An exciton moving across a magnetic field

An electron and a hole with mass ratio m_h/m_e = 1 have pseudomomentum K = 2 across a field B = 0.5, which puts their guiding centres K/B = 4 apart. In units with reduced mass and Coulomb coupling 1, their relative motion has H = ½p² + 0.03125(x − 4)² + 0.03125y² − 1/r. Enclose E, the lowest level with odd parity under y → −y and odd parity under z → −z, in the 3D continuum.

Bounds, including intermediate ones, are rounded outwards (lower ones down, upper ones up). Gaps and percentages come from the printed numbers.

Expanded, H = H₀ − 1/r with H₀ = ½p² + 0.03125ρ² − 0.25x + 0.5, where ρ² = x² + y². Its normal modes have Ω = 0.25 along x; Ω = 0.25 along y, with one quantum of 0.25 for the odd parity, and motion along z is free. So its spectrum in the sector starts at E₀ = 0.5.

Dropping the harmonic terms leaves the Coulomb level n = 3, so E ≥ −1/18. Giving 0.205p² to the attraction puts its level n = 3 at −(1/18)/0.41. Then H₀ − 0.205p² starts at 0.5·√0.59 ≥ 0.3840. Together, E ≥ 0.2484. From above, the trial function r² e^(−λr) with nℓ, abs(m) = 3d, 1 has ⟨H⟩ = 0.5λ² − (1/3)λ + 0.5 + 0.25/λ², and λ = 0.94 gives E ≤ 0.9115.

To prove E ≥ ε, show that H − ε has no negative eigenvalue. For a share t of the kinetic energy, write H − ε = [t(p² + λ²)/2 − 1/r] + W. The bracket is diagonal in the Sturmians, which are Coulomb functions with the common exponent λ and ⟨1/r⟩ = 1. Its entries are tλn − 1, with n = radial nodes + ℓ + 1, so only the first few are negative. If W ≥ 0, then W ≥ WP(PWP)⁻¹PW for any projector P (Aronszajn), and with P on a few Sturmians that leaves a finite matrix. For one function φ, with w = ⟨s, Wφ⟩ on each Sturmian s, the determinant changes sign, so that one negative eigenvalue is lifted, if ⟨φ, Wφ⟩ + Σw²/(tλn − 1) < 0. Sturmians left out of a table have w = 0.

Take t = 0.28, λ = 1 and ε = 0.284. Then H₀ − 0.14p² starts at 0.5·√0.72 ≥ 0.42426. That is at least ε + tλ²/2 = 0.424, so W ≥ 0. For the single Sturmian φ with nℓ, abs(m) = 3d, 1,
  Wφ = [2.16/r − 0.284 + 0.03125ρ² − 0.25x]φ.
The table has each operator's element between s and φ at λ = 1. By scaling, w is their sum with the weights −0.284, 0.03125 and −0.25, plus 2.16 for s = φ.
s (nℓ, abs(m)) | overlap | ρ² | x | w | tλn − 1 | w²/(tλn − 1)
3d, 1 | 3 | 24 | 0 | 2.058 | −0.16 | −26.47
4d, 1 | −√6/2 | −12√6 | 0 | −0.5707 | 0.12 | 2.714
4f, 2 | 0 | 0 | −2√6 | 1.225 | 0.12 | 12.51
5d, 1 | 0 | 24√21/7 | 0 | 0.4910 | 0.4 | 0.6027
5f, 2 | 0 | 0 | √3 | −0.4330 | 0.4 | 0.4687
5g, 1 | 0 | −30√14/7 | 0 | −0.5011 | 0.4 | 0.6278
6d, 1 | 0 | −6√14/7 | 0 | −0.1002 | 0.68 | 0.015
6g, 1 | 0 | 6√35/7 | 0 | 0.1585 | 0.68 | 0.03694
The last column and ⟨φ, Wφ⟩ = 2.058 add up to −7.4 < 0. That lifts the bracket's only negative entry, so E ≥ 0.284.

Now P takes all Sturmians with n ≤ N. The upper bound is Rayleigh–Ritz's in the same shells, with its own λ, and both are checked in interval arithmetic.
N | functions | λ | t | lower | upper | gap/binding | seconds, given λ
3 | 1 | 1 | 0.28 | 0.284 | 0.92 | 5.5 | 0.01
4 | 3 | 1 | 0.24 | 0.315 | 0.63 | 2.7 | 0.01
5 | 7 | 1 | 0.21 | 0.335 | 0.52 | 1.6 | 0.01
7 | 22 | 1 | 0.19 | 0.354 | 0.424 | 0.60 | 0.02
9 | 50 | 1.2 | 0.134 | 0.367 | 0.397 | 0.26 | 0.04
12 | 125 | 1.2 | 0.125 | 0.3773 | 0.3864 | 0.078 | 0.1
16 | 308 | 1.5 | 0.085 | 0.3820 | 0.38369 | 0.014 | 0.3
19 | 525 | 1.5 | 0.084 | 0.38292 | 0.38335 | 0.0037 | 0.9
The binding energy obeys 0.11665 ≤ E₀ − E ≤ 0.11708, and relative gaps use its lower end. The earlier lower bounds fall short of the best upper one by 376% (free atom), 116% (shared kinetic energy) and 85% (one-function projection).

Keeping only the lowest angular momenta, at N = 16 and the same λ, with t searched afresh:
max ℓ | its weight in ψ at N = 19 (uncertified) | lower | upper
2 | 0.2111 | 0.26 | 0.89
3 | 0.2954 | 0.306 | 0.61
4 | 0.1973 | 0.329 | 0.50
5 | 0.1318 | 0.344 | 0.441
6 | 0.0744 | 0.355 | 0.415

The best Ritz function's moments (uncertified), with the first trial's in brackets, are ⟨1/r⟩ ≈ 0.158 (0.313), ⟨x²⟩ ≈ 16.1 (2.26), ⟨y²⟩ ≈ 5.81 (6.79), ⟨z²⟩ ≈ 30.5 (6.79) and ⟨x⟩ ≈ 3.75 (0).

Other levels, bounded the same way:
sector | level | lower | upper | level − E ≥ | ≤
even in y, even in z | 1 | −0.05482 | −0.05481 | −0.43817 | −0.43773
even in y, odd in z | 1 | 0.12120 | 0.12164 | −0.26215 | −0.26128
odd in y, even in z | 1 | 0.30198 | 0.30202 | −0.08137 | −0.08090

Varying K/B, which leaves E₀ the same:
K/B | binding at least | at most
0.4 | 0.17042 | 0.17052
2.4 | 0.14460 | 0.14493
4 | 0.11665 | 0.11708
5.2 | 0.0987 | 0.1033